Quantum free energy of a well with threefold symmetry at T = 1/2

With ħ and Boltzmann's constant 1, H = (p_x² + p_y²)/2 + V on the whole plane, and V = (x² − y² + x)² + (2xy − y)² + (1/2)(x² + y²)². Bound F = −T ln Z, where Z = tr e^(−H/T).

Bounds are rounded outwards (lower ones down, upper ones up), and the gaps between them come from the printed numbers, unless stated otherwise.

Expanded, V = (3/2)x⁴ + 3x²y² + (3/2)y⁴ + 2x³ − 6xy² + x² + y².

Take a Gaussian state centred at 0 with covariances [1/5, 0; 0, 1/5] in position and [9/7, 0; 0, 9/7] in momentum. By Wick, ⟨x⁴⟩ = 3/25, ⟨x²y²⟩ = 1/25, ⟨y⁴⟩ = 3/25, ⟨x³⟩ = 0, ⟨xy²⟩ = 0, ⟨x²⟩ = 1/5 and ⟨y²⟩ = 1/5, so ⟨H⟩ = 9/7 + 9/50 + 3/25 + 9/50 + 1/5 + 1/5 = 379/175. The covariances' product has eigenvalues (n + ½)² = 9/35, 9/35, and those Bose occupations give the entropy S = Σ[(n + 1)ln(n + 1) − n ln n] ≈ 0.08443. Any state has ⟨H⟩ − TS ≥ F (Gibbs–Bogoliubov), so F ≤ 2.1235.

Oscillator states |n,m⟩ of frequencies 5/2 and 5/2 have ⟨H⟩ = (9/25)n² + (12/25)nm + (9/25)m² + (9/4)n + (9/4)m + 213/100, whose lowest values are 2.130, 4.740, 4.740, 7.830, 8.070, 8.070. By Peierls's inequality their Boltzmann factors sum to at most Z, so all those with n, m ≤ 17 together give F ≤ 2.1247.

From below, V = (4/5)x² + (4/5)y² − 8/25 + P with P = (x² − y² + x)² + (2xy − y)² + (1/2)(x² + y² − 4/5)² ≥ 0. Dropping P lowers every level, and leaves a harmonic well with floor −8/25 and ω² = 8/5, 8/5. The floor plus Σ T ln(2 sinh(ω/2T)), about −0.3200 + 0.5909 + 0.5909, gives F ≥ 0.8618.

Golden–Thompson, tr e^(A+B) ≤ tr e^A e^B, puts F above its classical value: Z ≤ (T/2π) ∫e^(−V/T). The first factor is 0.07958, and interval arithmetic puts the integral at most 1.2104, so F ≥ 1.1700.

Jensen's inequality for paths about their centroid (Feynman–Hibbs) smears V with variance 1/(12T) = 1/6 into (3/2)x⁴ + 3x²y² + (3/2)y⁴ + 2x³ − 6xy² + 3x² + 3y² + 2/3. The same formula then bounds Z from below, with an integral of at least 0.12827, so F ≤ 2.2924.

Another split, picked for its gap in a larger basis, is V = (7/2)x² + (7/2)y² − 49/8 + P with P = (x² − y² + x)² + (2xy − y)² + (1/2)(x² + y² − 7/2)². Now keep P, and let Π project on the harmonic well's states of few quanta. The levels of ΠHΠ bound F from above. Replacing P by the smaller PΠ(ΠPΠ)⁻¹ΠP (Bazley–Fox) bounds it from below, and changes only finitely many harmonic levels, so the rest sum exactly. Gaps are relative to the estimated mean energy above V's minimum, Δ ≈ 2.08.
quanta | states | F ≥ | F ≤ | gap/Δ | time
1 | 3 | 1.038 | 2.124 | 52% | <0.01 s
2 | 6 | 1.806 | 2.118 | 15% | <0.01 s
4 | 15 | 2.006 | 2.025 | 0.91% | <0.01 s
6 | 28 | 2.0164 | 2.0182 | 0.087% | <0.01 s
8 | 45 | 2.01689 | 2.01729 | 0.019% | 0.02 s
12 | 91 | 2.017035 | 2.017047 | 0.00058% | 0.03 s
16 | 153 | 2.0170394 | 2.0170398 | 1.9×10⁻⁵% | 0.07 s
With 45 states the first levels lie in [2.0294, 2.0299], [4.213, 4.217], [4.213, 4.217], [6.61, 6.63], [7.15, 7.18], [7.15, 7.18]. With the first split, 45 states would leave an unrounded gap of 1.8% of Δ.

These are the bounds on F over a range of temperatures, with each simple method's parameters chosen anew.
T | harmonic: F ≥ | classical: F ≥ | 153 states | Gaussian: F ≤ | Peierls: F ≤ | Hibbs: F ≤
1 | 0.357 | 1.205 | [1.807, 1.808] | 1.981 | 1.977 | 1.879
1/2 | 0.861 | 1.170 | [2.017, 2.018] | 2.124 | 2.125 | 2.293
1/4 | 0.939 | 0.881 | [2.029, 2.030] | 2.131 | 2.130 | 3.274
1/8 | 0.944 | 0.597 | [2.029, 2.030] | 2.131 | 2.129 | 7.549